The lowest σ level of OB¹²⁺ at R = 0.17, by local energies

In atomic units and in the 3D continuum, one electron has h = −∇²/2 − 8/r₁ − 5/r₂, with the two centres fixed 0.17 apart. Bound its lowest energy E.

Final and intermediate bounds are rounded outwards (lower ones down, upper ones up), with their coefficients and those of P rounded in the safe direction. Gaps come from the printed bounds.

1. The united atom. Giving the centres 8/13 and 5/13 of the kinetic energy makes h an average of two atoms of charge 13: E ≥ −13²/2 = −84.5.

2. Separation. Put ξ = (r₁ + r₂)/0.17, η = (r₂ − r₁)/0.17, x = (1 − η)/2 and ψ = (ξ + c)^σ·e^(βη − pξ)P(x), with σ = 2.21/(2p) − 1. Then hψ/ψ + 2p²/0.17² = (GP/P − f)/(2r₁r₂), where y = 1/(ξ + c),
f = σ[2pc + σ + 1 − 2(p(c² − 1) + cσ)y + (σ − 1)(c² − 1)y²] and GP = x(1 − x)(4(p² − β²)P + 4βP′ − P″) + (1 − 2x)((2β − 0.51)P − P′).
By Barta's inequality, P > 0 and GP ≥ P·max f prove that h is at least −2p²/R², with R the distance between the centres. P comes from the power series, and a polynomial is nonnegative on [0, 1] if its coefficients' running sums are.
At p = 0.954, σ = 2.21/1.908 − 1 ≈ 0.15828, and c = 0.93 gives f ≤ 0.4642 − 0.0057y + 0.0180y² ≤ 0.4661 for 0 < y ≤ 1/1.93.
With β = 0.3, P = 1 − 0.377x + 0.509x² has GP − 0.4661P = 0.0009 − 0.0001463x + 0.087226172x² + 1.593271104x³ − 1.669756176x⁴, with running sums 0.0009, 0.0007537, 0.087979872, 1.681250976, 0.0114948.
So E ≥ −2·0.954²/0.17² ≥ −62.984.
At p = 0.94, σ = 2.21/1.88 − 1 ≈ 0.17553, and c = 0.927 gives f ≤ 0.5123 − 0.0107y + 0.0204y² ≤ 0.5123 for 0 < y ≤ 1/1.927.
With β = 0.3, P = 1 − 0.423x + 0.455x² − 0.034x³ + 0.068x⁴ has GP − 0.5123P = 0.0007 − 0.0005671x + 0.0024223x² + 0.0091814x³ + 0.233922x⁴ − 0.0148512x⁵ − 0.2158592x⁶, with running sums 0.0007, 0.0001329, 0.0025552, 0.0117366, 0.2456586, 0.2308074, 0.0149482.
So E ≥ −2·0.94²/0.17² = −17672/289 ≥ −61.149.
At p = 0.9382, σ = 2.21/1.8764 − 1 ≈ 0.17779, and c = 0.926 gives f ≤ 0.51831 − 0.01099y + 0.02084y² ≤ 0.51831 for 0 < y ≤ 1/1.926.
With β = 0.3, P = 1 − 0.4284x + 0.4483x² − 0.0389x³ + 0.064x⁴ + 0.0067x⁵ has GP − 0.51831P = 0.00009 + 0.000284964x + 0.000003977336x² + 0.000348089832x³ − 0.000649094912x⁴ + 0.244864562184x⁵ − 0.222524249808x⁶ − 0.021177875632x⁷, with running sums 0.00009, 0.000374964, 0.000378941336, 0.000727031168, 0.000077936256, 0.24494249844, 0.022418248632, 0.001240373.
So E ≥ −2·0.9382²/0.17² ≥ −60.915.
At p = 0.9374, σ = 2.21/1.8748 − 1 ≈ 0.17879, and c = 0.925 gives f ≤ 0.52082 − 0.01074y + 0.02120y² ≤ 0.52097 for 0 < y ≤ 1/1.925.
With β = 0.2, P = 1 − 0.631x + 0.5515x² − 0.1403x³ + 0.0796x⁴ − 0.0087x⁵ + 0.0058x⁶ has GP − 0.52097P = 0.00003 + 0.00021711x + 0.00029885476x² + 0.0006748258x³ − 0.001053764672x⁴ + 0.001418460296x⁵ + 0.004430907968x⁶ + 0.02208168808x⁷ − 0.019458275232x⁸, with running sums 0.00003, 0.00024711, 0.00054596476, 0.00122079056, 0.000167025888, 0.001585486184, 0.006016394152, 0.028098082232, 0.008639807.
So E ≥ −2·0.9374²/0.17² ≥ −60.811.

3. A trial state. Take e^(−0.88ξ)Y with Y = 1 + 0.3η + 0.2η². The volume element is (ξ² − η²)dξ dη. So for charges Z₁ and Z₂ and a decay rate w in ξ, ⟨h⟩ = 2⟨w²(ξ² − 1) + (1 − η²)Y′²/Y² − R(Z₁ + Z₂)ξ − R(Z₁ − Z₂)η⟩/(R²⟨ξ² − η²⟩), with separate averages over ξ and η. The weight e^(−1.76ξ) on ξ > 1 gives ⟨ξ⟩ = 69/44 and ⟨ξ²⟩ = 2693/968. Also
Y² = 1 + 0.6η + 0.49η² + 0.12η³ + 0.04η⁴ and (1 − η²)Y′² = 0.09 + 0.24η + 0.07η² − 0.24η³ − 0.16η⁴.
The weight Y² has mean 1757/1500 on |η| < 1, and gives ⟨η⟩ = 48/251, ⟨η²⟩ = 4589/12299 and ⟨(1 − η²)Y′²/Y²⟩ = 122/1757. So
⟨h⟩ ≈ 2(0.88²·1.78202 + 0.0694365 − 2.21·1.56818 − 0.51·0.191235)/(0.17²(2.78202 − 0.373120)), and ⟨h⟩ ≤ −60.725.

Result: −60.811 ≤ E ≤ −60.725. Relative to the trial state's total binding, 60.725, the gaps are 39.2% (united atom), 3.7% (P of degree 2), 0.70% (P of degree 4), 0.31% (P of degree 5) and 0.14% (P of degree 6). Numerical separation gives −60.747 (uncertified), 0.064 above the lower bound and 0.022 below the upper. At p = 0.9374, the best functions of ξ and η would have max f ≈ 0.520140 and min GP/P ≈ 0.522360 (uncertified), where the proof has 0.52097 for both.
With the centres' own energy 40/0.17, the total lies between 174.483 and 174.570, at least 206.483 above the separated limit −32.

Second case. One electron has h = −∇²/2 − 8/r₁ − 5/r₂, with the two centres fixed 0.29 apart.

1. The united atom. As in the last case.

2. Separation. Put ξ = (r₁ + r₂)/0.29, η = (r₂ − r₁)/0.29, x = (1 − η)/2 and ψ = (ξ + c)^σ·e^(βη − pξ)P(x), with σ = 3.77/(2p) − 1. Then hψ/ψ + 2p²/0.29² = (GP/P − f)/(2r₁r₂), where y = 1/(ξ + c),
f = σ[2pc + σ + 1 − 2(p(c² − 1) + cσ)y + (σ − 1)(c² − 1)y²] and GP = x(1 − x)(4(p² − β²)P + 4βP′ − P″) + (1 − 2x)((2β − 0.87)P − P′).
At p = 1.58, σ = 3.77/3.16 − 1 ≈ 0.19304, and c = 0.9 gives f ≤ 0.780 + 0.049y + 0.030y² ≤ 0.815 for 0 < y ≤ 1/1.9.
With β = 0.5, P = 1 − 0.7x + 1.6x² has GP − 0.815P = 0.015 + 0.0051x + 1.21048x² + 13.85088x³ − 14.37696x⁴, with running sums 0.015, 0.0201, 1.23058, 15.08146, 0.7045.
So E ≥ −2·1.58²/0.29² = −49928/841 ≥ −59.368.
At p = 1.47, σ = 3.77/2.94 − 1 ≈ 0.28231, and c = 0.918 gives f ≤ 1.1240 − 0.0157y + 0.0319y² ≤ 1.1245 for 0 < y ≤ 1/1.918.
With β = 0.5, P = 1 − 0.995x + 1.098x² − 0.346x³ + 0.34x⁴ has GP − 1.1245P = 0.0005 + 0.0011275x + 0.001757x² − 0.0033282x³ + 0.3104716x⁴ + 2.4351096x⁵ − 2.598824x⁶, with running sums 0.0005, 0.0016275, 0.0033845, 0.0000563, 0.3105279, 2.7456375, 0.1468135.
So E ≥ −2·1.47²/0.29² = −43218/841 ≥ −51.389.
At p = 1.461, σ = 3.77/2.922 − 1 ≈ 0.29021, and c = 0.916 gives f ≤ 1.1513 − 0.0178y + 0.0332y² ≤ 1.1513 for 0 < y ≤ 1/1.916.
With β = 0.6, P = 1 − 0.822x + 0.874x² − 0.189x³ + 0.237x⁴ + 0.03x⁵ + 0.051x⁶ has GP − 1.1513P = 0.0007 + 0.0003926x + 0.004994752x² + 0.000736164x³ + 0.010828608x⁴ − 0.008475216x⁵ + 0.985410312x⁶ − 0.619000236x⁷ − 0.362002284x⁸, with running sums 0.0007, 0.0010926, 0.006087352, 0.006823516, 0.017652124, 0.009176908, 0.99458722, 0.375586984, 0.0135847.
So E ≥ −2·1.461²/0.29² ≥ −50.762.

3. A trial state. Take e^(−1.35ξ)Y with Y = 1 + 0.6η + 0.5η² + 0.2η³. The weight e^(−2.7ξ) on ξ > 1 gives ⟨ξ⟩ = 37/27 and ⟨ξ²⟩ = 1469/729. Also
Y² = 1 + 1.2η + 1.36η² + η³ + 0.49η⁴ + 0.2η⁵ + 0.04η⁶ and (1 − η²)Y′² = 0.36 + 1.2η + 1.36η² − 1.36η⁴ − 1.2η⁵ − 0.36η⁶.
The weight Y² has mean 16349/10500 on |η| < 1, and gives ⟨η⟩ = 6600/16349, ⟨η²⟩ = 21413/49047 and ⟨(1 − η²)Y′²/Y²⟩ = 5144/16349. So
⟨h⟩ ≈ 2(1.35²·1.01509 + 0.314637 − 3.77·1.37037 − 0.87·0.403694)/(0.29²(2.01509 − 0.436581)), and ⟨h⟩ ≤ −50.513.

Result: −50.762 ≤ E ≤ −50.513. Relative to the trial state's total binding, 50.513, the gaps are 67.3% (united atom), 17.5% (P of degree 2), 1.7% (P of degree 4) and 0.49% (P of degree 6). Numerical separation gives −50.540 (uncertified). At p = 1.461, the best functions of ξ and η would have max f ≈ 1.14997 and min GP/P ≈ 1.16468 (uncertified), where the proof has 1.1513 for both.
With the centres' own energy 40/0.29, the total lies between 87.169 and 87.419, at least 119.169 above the separated limit −32.